BeB⁸⁺ at a bond length of 2, 5fπ state: a lower bound for an excited state, by cutting at its nodes

An electron moves around two fixed nuclei on the z axis: A, of charge 5, at z = −1, and B, of charge 4, at z = 1. The boron nucleus is A, not B. The electron's distances are a from A and b from B. In atomic units, without the constant Coulomb energy between A and B,
  H = −∇²/2 + V, with V = −5/a − 4/b.
Use the prolate spheroidal coordinates λ = (a + b)/2 and μ = (a − b)/2, and let p = λ² − μ², so that λ ≥ 1, −1 ≤ μ ≤ 1 and V = μ/p − 9λ/p. The eigenfunctions with angular momentum 1 about the axis can be taken to be (x + iy) times a function of λ times a function of μ. E is the energy of the one with one node in λ and two nodes in μ, named here by its united-atom limit. Numerically, E ≈ −1.74711 (computed). The task is to prove E ≥ −1.754 without a basis set.

With the factor x + iy taken out, 2p(H + 1.754) acts as the sum of
  L = −(λ² − 1)∂²/∂λ² − 4λ∂/∂λ + 3.508λ² − 18λ and
  M = −(1 − μ²)∂²/∂μ² + 4μ∂/∂μ + 2μ − 3.508μ².
Let F be L's eigenvalue with one node, and G be M's with two nodes. If −1.754 is replaced by a higher energy, F + G falls, because p > 0, and it vanishes at E. So the claim is that F + G ≥ 0. Numerically F ≈ −8.3388 and G ≈ 8.4162, so the two lower bounds can afford to lose 0.0774 between them.

To bound an eigenvalue with n nodes, cut the range at any n points. Vanishing there is n conditions, so by the min–max principle the eigenvalue is at least the lowest of the pieces' own lowest eigenvalues, for functions that vanish at the cuts. Nothing is lost if the cuts are at the true nodes. By Barta's inequality, a piece's lowest eigenvalue is at least the infimum of w = Lφ/φ, or Mφ/φ, for any smooth φ that is positive inside it. Take φ to be exp(−S) times a factor that vanishes at the cuts, with separate coefficients in S on each piece. Each round works on one variable, and first tries moving its cuts, if any are free to move. If there are none, or that wins back too little of the loss, it adds a term instead. The terms to try are drawn at random from a short list, with some constants sized from the computed mean of λ on its outermost piece. They are judged by the total over the pieces, since moving the cuts can share out a gain. Optimized values are only computed. The losses come from the printed numbers, as does the final percentage, which is rounded up.

A hydrogen-like 5f orbital with this energy has its radial node at r ≈ 2.14. At that distance from the axis in the midplane, λ = √(1 + r²), so first cut at λ = 2.4.
On 1 ≤ λ ≤ 2.4, with φ = (2.4 − λ) exp(−αλ),
  w = −α²(λ² − 1) + (4α − 18)λ + 3.508λ² − 2α(λ² − 1)/(2.4 − λ) + 4λ/(2.4 − λ).
The best choice is α ≈ 0.747, for which inf w ≈ −10.82.
On λ ≥ 2.4, with φ = (λ − 2.4) exp(−αλ),
  w = −α²(λ² − 1) + (4α − 18)λ + 3.508λ² + 2α(λ² − 1)/(λ − 2.4) − 4λ/(λ − 2.4).
The best choice is α ≈ 1.37, for which inf w ≈ −6.76.

First cut μ at the nodes of the united atom's spherical harmonic, μ = −0.45 and 0.45. With only μ in S, some piece has no bound (computed), so include μ² too.
On −1 ≤ μ ≤ −0.45, with φ = (−0.45 − μ) exp(−αμ − βμ²),
  w = 2β(1 − μ²) + (2 − 4α)μ − (8β + 3.508)μ² − 2α(1 − μ²)/(−0.45 − μ) − 4μ/(−0.45 − μ) − 4βμ(1 − μ²)/(−0.45 − μ) − (1 − μ²)(α + 2βμ)².
The best choice is α ≈ 1.07 and β ≈ −0.007, for which inf w ≈ 6.10.
On −0.45 ≤ μ ≤ 0.45, with φ = (0.45 + μ)(0.45 − μ) exp(−αμ − βμ²),
  w = 2β(1 − μ²) + (2 − 4α)μ − (8β + 3.508)μ² − (10μ² − 2)/((0.45 + μ)(0.45 − μ)) − 4αμ(1 − μ²)/((0.45 + μ)(0.45 − μ)) − 8βμ²(1 − μ²)/((0.45 + μ)(0.45 − μ)) − (1 − μ²)(α + 2βμ)².
The best choice is α ≈ 0.0729 and β ≈ −0.1004, for which inf w ≈ 9.66.
On 0.45 ≤ μ ≤ 1, with φ = (μ − 0.45) exp(−αμ − βμ²),
  w = 2β(1 − μ²) + (2 − 4α)μ − (8β + 3.508)μ² + 2α(1 − μ²)/(μ − 0.45) + 4μ/(μ − 0.45) + 4βμ(1 − μ²)/(μ − 0.45) − (1 − μ²)(α + 2βμ)².
The best choice is α ≈ −1.11 and β ≈ 0.111, for which inf w ≈ 9.31.

Round 1. The bounds lose 2.5 on F and 2.3 on G, so work on F. The lowest piece is 1 ≤ λ ≤ 2.4. A piece's level rises as it shrinks, so adjust the cut numerically, towards equal bounds. Rounded, the new cut is at λ = 2.18, and inf w on the pieces is −9.21 and −9.22.

Round 2. The bounds lose 0.88 on F and 2.3 on G, so work on G. The lowest piece is −1 ≤ μ ≤ −0.45. A piece's level rises as it shrinks, so adjust the cuts numerically, towards equal bounds. Rounded, the new cuts are at μ = −0.5374 and 0.4068, and inf w on the pieces is 8.385, 8.385 and 8.386.

Round 3. The bounds lose 0.88 on F and 0.031 on G, so work on F. An attempt to move the cut gains little. The piece whose bound is furthest below its own computed level is λ ≥ 2.18, where the best S is about 1.4λ, for which w is 5.06, −7.80, −8.96, 5.46 and 93.44 at λ = 2.3, 2.8, 3.8, 6.3 and 11.3. Try another term in S:
  term | inf w on each piece
  λ³ | −8.86, −9.22
  λ² | −8.78, −9.22
  1/λ | −8.77, −8.24
  1/(1 + λ) | −8.64, −8.00
  ln(5 + λ) | −8.74, −8.62
On the unbounded piece, λ² or λ³ would send w to −∞, so neither is ever used there, and the last entry in such a row is just the old bound.
Keep 1/(1 + λ), which has the highest total, so that S = αλ + β/(1 + λ).

Round 4. The bounds lose 0.30 on F and 0.031 on G, so work on F. The lowest piece is 1 ≤ λ ≤ 2.18. A piece's level rises as it shrinks, so adjust the cut numerically, towards equal bounds. Rounded, the new cut is at λ = 2.151, and inf w on the pieces is −8.419 and −8.416.

Round 5. The bounds lose 0.080 on F and 0.031 on G, so work on F. An attempt to move the cut gains little. The piece whose bound is furthest below its own computed level is λ ≥ 2.151, where the best S is about 1.64142λ + 4.52/(1 + λ), for which w is −8.040, −8.183, −8.410, −4.831 and 27.615 at λ = 2.2, 2.7, 3.8, 6.3 and 11.2. Try another term in S:
  term | inf w on each piece
  ln(λ) | −8.403, −8.285
  λ² | −8.399, −8.416
  λ³ | −8.401, −8.416
  1/λ | −8.401, −8.271
  1/(5 + λ) | −8.398, −8.250
Keep 1/(5 + λ), which has the highest total, so that S = αλ + β/(1 + λ) + γ/(5 + λ).

Round 6. The bounds lose 0.059 on F and 0.031 on G, so work on F. The lowest piece is 1 ≤ λ ≤ 2.151. A piece's level rises as it shrinks, so adjust the cut numerically, towards equal bounds. Rounded, the new cut is at λ = 2.14374, and inf w on the pieces is −8.3399 and −8.3400.

The bounds are now about −8.3400 and 8.3852, whose sum is safely positive. So it is enough to prove F ≥ −8.36 and G ≥ 8.36. On each piece, try subsets of the terms, and keep the fewest that leave room for rounding. Round their coefficients one at a time, optimizing the rest again. With these rounded coefficients, each piece's inequality is one for a polynomial on an interval, and is proved by Bernstein subdivision:
  1 ≤ λ ≤ 2.14374: φ = (2.14374 − λ) exp(−S) with S = 1.759λ + 2.7/(1 + λ) + 15/(5 + λ) gives w ≥ −8.36
  λ ≥ 2.14374: φ = (λ − 2.14374) exp(−S) with S = 1.79λ + 2.4/(1 + λ) + 18/(5 + λ) gives w ≥ −8.36
  −1 ≤ μ ≤ −0.5374: φ = (−0.5374 − μ) exp(−S) with S = 1.57μ + 0.13μ² gives w ≥ 8.36
  −0.5374 ≤ μ ≤ 0.4068: φ = (0.4068 − μ)(0.5374 + μ) exp(−S) with S = 0.246μ − 0.2μ² gives w ≥ 8.36
  0.4068 ≤ μ ≤ 1: φ = (μ − 0.4068) exp(−S) with S = −0.91μ + 0.06μ² gives w ≥ 8.36
Hence F + G ≥ 0, and E ≥ −1.754, which is within 0.40% of the computed E.